Partition function of an Ising antiferromagnet on a 3×4 torus

Spins σ = ±1 on sites a to l have H = −ΣJσσ′ over 24 bonds.
J = −1: ab, ad, ae, ai, bc, bf, bj, cd, cg, ck, dh, dl, ef, eh, ei, fg, fj, gh, gk, hl, ij, il, jk, kl
Bound ln Z at kT = 2.

Bounds are rounded outwards (lower ones down, upper ones up), and the gaps between them come from the printed numbers.

As a trial state, keep only the tree ab, bc, cd, ck, eh, fg, gh, hl, il, jk, kl. Correlations multiply along it, with t = tanh(1/2) = 0.4621, so the other bonds' J⟨σσ⟩ are: ad via bc, t³; ae via bcklh, −t⁶; ai via bckl, t⁵; bf via cklhg, −t⁶; bj via ck, t³; cg via klh, −t⁴; dh via ckl, −t⁴; dl via ck, t³; ef via hg, t³; ei via hl, t³; fj via ghlk, t⁵; gk via hl, t³; ij via lk, t³. Gibbs–Bogoliubov adds (7t³ − 2t⁴ + 2t⁵ − 2t⁶)/T to 12 ln 2 + 11 ln cosh(1/2), so ln Z ≥ 9.950. Retuning the tree's correlations gives 10.271, with jk moving most, to −0.83.

If a random tree contains each bond with probability ρ, then H is the mean of tree models with couplings J/ρ, and convexity bounds ln Z from above. With the three trees
ad, ae, bj, cg, dh, dl, ef, ei, fg, gk, jk
ad, ae, ai, bc, bf, cd, ck, fj, gh, hl, kl
ab, bj, ck, dl, ef, eh, fg, fj, ij, il, kl
equally likely, ln Z ≤ 12 ln 2 + 5 ln cosh(3/2) + 6 ln cosh(3/4) ≤ 14.145. Over all 367,500 spanning trees, ρ is the effective resistance: 46/105 on ae, ai, bf, bj, cg, ck, dh, dl, ei, fj, gk, hl; 67/140 on ab, ad, bc, cd, ef, eh, fg, gh, ij, il, jk, kl. That gives 13.874.

Any n sites can hold Σρ ≤ n − 1, and within that limit the best ρ evens out |J|/ρ. The densest part is the whole graph, with Σ|J| = 24 for eleven tree bonds. So ln Z ≤ 12 ln 2 + 11 ln cosh(12/11) ≤ 13.870, whatever the signs.

Splitting Z by the relative signs of some spins merges them into one, which feels the sum of their fields. Each line bounds one branch's ln Z with its own best ρ, after any constant ΣJσσ′/T among the merged spins.
a = e: field −b − d − f − h − 2i; −1/2 + 11 ln 2 + 10 ln cosh(23/20) ≤ 12.6487
a = −e: field −b − d + f + h; 1/2 + 11 ln 2 + 9 ln cosh(19/18) + ln cosh(1) ≤ 12.8489
a = e = j: field −2b − d − 2f − h − 3i − k; −1/2 + 10 ln 2 + ln cosh(3/2) + 8 ln cosh(5/4) ≤ 12.373
a = e = −j: field −d − h − i + k; −1/2 + 10 ln 2 + 7 ln cosh(1) + 2 ln cosh(3/4) ≤ 9.985
a = −e = j: field −2b − d + h − i − k; 1/2 + 10 ln 2 + 7 ln cosh(15/14) + 2 ln cosh(1) ≤ 11.724
a = −e = −j: field −d + 2f + h + i + k; 1/2 + 10 ln 2 + 7 ln cosh(15/14) + 2 ln cosh(1) ≤ 11.724
a = e = j = l: field −2b − 2d − 2f − 2h − 4i − 2k; −1/2 + 9 ln 2 + ln cosh(2) + 7 ln cosh(19/14) ≤ 12.1604
a = e = j = −l: field −2b − 2f − 2i; −1/2 + 9 ln 2 + 2 ln cosh(5/4) + ln cosh(1) + 3 ln cosh(5/6) + 2 ln cosh(3/4) ≤ 8.8998
a = e = −j = l: field −2d − 2h − 2i; −1/2 + 9 ln 2 + 2 ln cosh(5/4) + ln cosh(1) + 3 ln cosh(5/6) + 2 ln cosh(3/4) ≤ 8.8998
a = e = −j = −l: field 2k; −1/2 + 9 ln 2 + ln cosh(1) + 6 ln cosh(3/4) ≤ 7.7218
a = −e = j = l: field −2b − 2d − 2i − 2k; 1/2 + 9 ln 2 + 4 ln cosh(9/8) + 4 ln cosh(1) ≤ 10.6017
a = −e = j = −l: field −2b + 2h; 1/2 + 9 ln 2 + 2 ln cosh(1) + 5 ln cosh(9/10) ≤ 9.4051
a = −e = −j = l: field −2d + 2f; 1/2 + 9 ln 2 + 2 ln cosh(1) + 5 ln cosh(9/10) ≤ 9.4051
a = −e = −j = −l: field 2f + 2h + 2i + 2k; 1/2 + 9 ln 2 + 4 ln cosh(9/8) + 4 ln cosh(1) ≤ 10.6017
The table sums Z over these branches and those of further splits, giving each its own retuned tree for the lower bound. The spins are picked greedily for the upper bound, in an untimed search. Gaps are relative to ln Z − 12 ln 2, which by enumeration is 2.858.
spins merged | ln Z ≥ | ln Z ≤ | gap | time
ae | 10.670 | 13.447 | 97% | 0.1 s
aej | 10.779 | 13.133 | 82% | 0.2 s
aejl | 10.922 | 12.653 | 61% | 0.3 s
aejlb | 10.993 | 12.306 | 46% | 0.6 s
aejlbg | 11.101 | 11.847 | 26% | 0.9 s
aejlbgc | 11.153 | 11.488 | 12% | 1 s
aejlbgcd | 11.175 | 11.176 | 0.035% | 0.2 s

Of four rings of 3 bonds, all are frustrated; of 15 rings of 4 bonds, none is frustrated. Enumeration gives the levels −16 (×6), −12 (×72), −8 (×276), −4 (×1068), … and ln Z = 11.176. Bethe's choice ρ = 1 gives 11.201, which the bounds already show to be too high. At other temperatures, without branching, ln Z is bounded as follows.
T | tree ≥ | exact | reweighted ≤
8 | 8.40 | 8.50 | 8.73
4 | 8.68 | 9.04 | 9.88
1 | 17.45 | 18.00 | 24.84
1/2 | 33.38 | 33.80 | 48.70